Frustrating spins 1/2 on a butterfly

All 4 sites have spin s = 1/2. H = Σ J Sᵢ·Sⱼ over 5 bonds:
J = 4 on 2–3, 2–4
J = 1 on 1–2
J = x on 1–3, 1–4
As x rises from 0, bound the first point x* at which the ground state's total spin changes.

Bounds are rounded outwards (lower ones down, upper ones up), and the intercepts and slopes of the states' lines are rounded up. Percentages come from the printed bounds.

Write H = A + xB. For x ≤ 0, Lieb–Mattis applies to the sublattices {1,3,4} and {2}, of spins 3×1/2 = 3/2 and 1/2, so S = 1. Let E be the lowest energy with S = 1, and F that of the other 2 sectors. Certified diagonalization (<0.1 s) gives, at x = 0:
S | multiplets | energy ≥ | slope ⟨B⟩ ≤
0 | 2 | −3.751 | −0.999
1 | 3 | −4.123 | 0.403
2 | 1 | 2.249 | 0.501

Split B into solvable pieces, with S(…) summing spins:
  S₁·S(3,4) ≥ −(1/2)×(1 + 1) = −1
So B ≥ −1. By Weyl, F ≥ −3.751 − x while E's state at x = 0 gives E ≤ −4.122 + 0.403x, so x* ≥ 0.371/1.403 ≥ 0.264.

E and F are concave, so they lie above their chords and below their states' lines ⟨A⟩ + x⟨B⟩. The spin holds while one of E's lines is under F's chords, and has changed once one of F's lines is under E's chords. A coarse scan first finds the spin changed at x = 0.5, so start there.
x = 0.5: E ≥ −3.928 with line −4.114 + 0.375x, and F ≥ −4.251 (S = 0) with line −3.749 − 0.999x.
  −4.122 + 0.403x minus F's chord is −0.371 at 0 and 0.3305 at 0.5, so x* ≥ 0.5×0.371/0.7015 ≥ 0.2644.
  S = 0's line from x = 0, −3.749 − 0.999x, minus E's chord is 0.374 at 0 and −0.3205 at 0.5, so x* ≤ 0.5×0.374/0.6945 ≤ 0.2693.
x = 0.267: E ≥ −4.0166 with line −4.1203 + 0.3889x, and F ≥ −4.0171 (S = 0) with line −3.7499 − 0.9999x.
  −4.1203 + 0.3889x minus F's chord is −0.3693 at 0 and 0.0006363 at 0.267, so x* ≥ 0.267×0.3693/0.3699363 ≥ 0.2665.
  −3.7499 − 0.9999x minus E's chord is 0.3731 at 0 and −0.0002733 at 0.267, so x* ≤ 0.267×0.3731/0.3733733 ≤ 0.2669.

So 0.2665 ≤ x* ≤ 0.2669. The width is 0.15% of the lower end, and Weyl's bound reached 99.1% of that end. To first order in x, S = 0 would cross at (−3.751 + 4.123)/(0.403 + 0.999) ≈ 0.265. Classical spins start to cant near 0.444. Further diagonalization finds a ground state with S = 0 at x = 0.268, 0.5, 1, 1.5, 2, 3, 5 and 10.